Consistent marginals for the spin-½ XXZ sawtooth chain with a Dzyaloshinskii–Moriya term

Each cell n ∈ ℤ has spins aₙ and bₙ of length ½ (ħ = 1), and

H = Σₙ [aˣₙbˣₙ + aʸₙbʸₙ + bˣₙaˣₙ₊₁ + bʸₙaʸₙ₊₁ + 2 (aᶻₙbᶻₙ + bᶻₙaᶻₙ₊₁ + aᶻₙaᶻₙ₊₁) + aˣₙaˣₙ₊₁ + aʸₙaʸₙ₊₁ + aᶻₙbˣₙ − aˣₙbᶻₙ + bᶻₙaˣₙ₊₁ − bˣₙaᶻₙ₊₁].

Bound the ground-state energy per cell, e, by requiring a cluster's density matrix to look translation invariant.

Gaps and percentages come from the printed, rounded numbers, unless stated otherwise.

On the consecutive sites a₁, b₁, a₂, b₂, a₃, b₃ (written a₁…b₃), sharing each term equally among its copies gives

K = (1/3) (aˣ₁bˣ₁ + aʸ₁bʸ₁ + aˣ₂bˣ₂ + aʸ₂bʸ₂ + aˣ₃bˣ₃ + aʸ₃bʸ₃ + aᶻ₁bˣ₁ − aˣ₁bᶻ₁ + aᶻ₂bˣ₂ − aˣ₂bᶻ₂ + aᶻ₃bˣ₃ − aˣ₃bᶻ₃) + (1/2) (bˣ₁aˣ₂ + bʸ₁aʸ₂ + bˣ₂aˣ₃ + bʸ₂aʸ₃ + aˣ₁aˣ₂ + aʸ₁aʸ₂ + aˣ₂aˣ₃ + aʸ₂aʸ₃ + bᶻ₁aˣ₂ − bˣ₁aᶻ₂ + bᶻ₂aˣ₃ − bˣ₂aᶻ₃) + (2/3) (aᶻ₁bᶻ₁ + aᶻ₂bᶻ₂ + aᶻ₃bᶻ₃) + bᶻ₁aᶻ₂ + bᶻ₂aᶻ₃ + aᶻ₁aᶻ₂ + aᶻ₂aᶻ₃,

whose translates add up to H. The lowest of the 64 levels of K is −1.5754. So e ≥ −1.5754 (bounds are verified and rounded outwards). Averaged over translations, the true state has the same reduced density matrix (marginal) on a₁…b₂ and a₂…b₃, and minimizing ⟨K⟩ under that condition raises the bound to −1.4813. To see what matters, each row below requires one more operator to have the same mean on all its copies in the cluster. Each was picked for its gain and simplicity, from up to 13 tried at that step.

operator | copies' means in the previous optimal density matrix | e ≥ | part of the full gain so far | lost if only this row is dropped (from unrounded values)
aᶻₙbᶻₙ | −0.01, −0.02, −0.16 | −1.5265 | 52% | 20%
aᶻₙbˣₙ − aˣₙbᶻₙ | −0.325, −0.257, −0.290 | −1.5074 | 72% | 17%
aˣₙbˣₙ + aʸₙbʸₙ | −0.18, −0.13, −0.23 | −1.4937 | 87% | 16%
bʸₙaʸₙ₊₁ | −0.083, −0.111 | −1.4895 | 91% | 4%
aʸₙbʸₙ₊₁ | −0.018, 0.008 | −1.4857 | 95% | 3%
aᶻₙbˣₙaˣₙ₊₁bᶻₙ₊₁ | −0.024, −0.027 | −1.4847 | 96% | 2%
bᶻₙaˣₙ₊₁ − bˣₙaᶻₙ₊₁ | −0.285, −0.296 | −1.4841 | 97% | 0.6%

The multipliers of these conditions add terms that cancel between translates. Rounded, they give the certificate

K′ = 0.25 (aˣ₁bˣ₁ + aʸ₁bʸ₁) + 0.75 (aˣ₂bˣ₂ + aʸ₂bʸ₂) + 0.5 (bˣ₁aˣ₂ + bʸ₁aʸ₂) + 0.5 (bˣ₂aˣ₃ + bʸ₂aʸ₃) + 0.75 aᶻ₁bᶻ₁ + aᶻ₂bᶻ₂ + 0.25 aᶻ₃bᶻ₃ + bᶻ₁aᶻ₂ + bᶻ₂aᶻ₃ + 0.5 (aˣ₁aˣ₂ + aʸ₁aʸ₂) + 0.5 (aˣ₂aˣ₃ + aʸ₂aʸ₃) + aᶻ₁aᶻ₂ + aᶻ₂aᶻ₃ + 0.75 (aᶻ₂bˣ₂ − aˣ₂bᶻ₂) + 0.25 (aᶻ₃bˣ₃ − aˣ₃bᶻ₃) + 0.5 (bᶻ₁aˣ₂ − bˣ₁aᶻ₂) + 0.5 (bᶻ₂aˣ₃ − bˣ₂aᶻ₃) + 0.25 bʸ₁aʸ₂ − 0.25 bʸ₂aʸ₃ − 0.25 aʸ₁bʸ₂ + 0.25 aʸ₂bʸ₃ + aᶻ₁bˣ₁aˣ₂bᶻ₂ − aᶻ₂bˣ₂aˣ₃bᶻ₃.

The lowest of the 64 levels of K′ is −1.4896. So e ≥ −1.4896. The last row's −1.4841 uses the multipliers before rounding, and the full −1.4813 uses all the conditions, in separate certificates.

Matrix-product states of bond dimension χ give e ≤ −1.36799 (χ = 2), −1.403 (χ = 4), −1.409 (χ = 8) and −1.410 (χ = 16 to 32). The best product state found has −1.030, so the correlation energy is about 0.380. The table's three lower bounds impose no condition, equal means for the terms of H, and equal marginals. The gap from the third to −1.410 is given relative to the correlation energy.

best cluster tried of each length | states | no condition | terms of H | marginals | gap | time
a₁b₁a₂ | 8 | −1.609 | −1.609 | −1.609 | 52% | 0.02 s
a₁…b₂ | 16 | −1.709 | −1.608 | −1.608 | 52% | 0.03 s
a₁…a₃ | 32 | −1.538 | −1.488 | −1.487 | 20% | 0.04 s
a₁…b₃ | 64 | −1.5754 | −1.488 | −1.4813 | 19% | 0.09 s
b₁…b₄ | 128 | −1.592 | −1.463 | −1.449 | 10% | 0.4 s
a₁…b₄ | 256 | −1.526 | −1.454 | −1.447 | 9.7% | 5 s

Hence −1.447 ≤ e ≤ −1.410. The lower bound comes from the marginals on a₁…b₄, by a separate certificate that is not printed. On a₁…b₄, operators outside H close 16% of the gap left at −1.454.

uncertified mean (a selection) | optimum on 6 spins | on 8 | trial state
aˣₙbˣₙ + aʸₙbʸₙ | −0.179 | −0.170 | −0.171
bˣₙaˣₙ₊₁ + bʸₙaʸₙ₊₁ | −0.179 | −0.170 | −0.164
aᶻₙbᶻₙ | −0.079 | −0.074 | −0.077
bᶻₙaᶻₙ₊₁ | −0.079 | −0.074 | −0.075
aˣₙaˣₙ₊₁ + aʸₙaʸₙ₊₁ | −0.085 | −0.088 | −0.079
aᶻₙaᶻₙ₊₁ | −0.074 | −0.077 | −0.073
aᶻₙbˣₙ − aˣₙbᶻₙ | −0.288 | −0.285 | −0.275
bᶻₙaˣₙ₊₁ − bˣₙaᶻₙ₊₁ | −0.288 | −0.285 | −0.271

The optimum has entropy 0.08 bits on a₁…b₃ but 1.33 on a₁…b₂, a drop that no translation-invariant state can have. On a₁…b₄ the drop is 1.2 bits.

With coefficient g on O = aᶻₙbˣₙ − aˣₙbᶻₙ + bᶻₙaˣₙ₊₁ − bˣₙaᶻₙ₊₁, equal marginals within b₁…b₄ and freshly optimized trial states with χ ≤ 16 give:

g | e ≥ | e ≤ | product state | gap | ⟨O⟩ at the optimum | in the trial state
0.25 | −1.069 | −1.045 | −0.690 | 6.8% | −0.380 | −0.344
0.5 | −1.180 | −1.151 | −0.801 | 8.3% | −0.493 | −0.474
1 | −1.449 | −1.410 | −1.030 | 10% | −0.567 | −0.546
1.5 | −1.740 | −1.690 | −1.266 | 12% | −0.593 | −0.573
2 | −2.040 | −1.981 | −1.506 | 12% | −0.606 | −0.588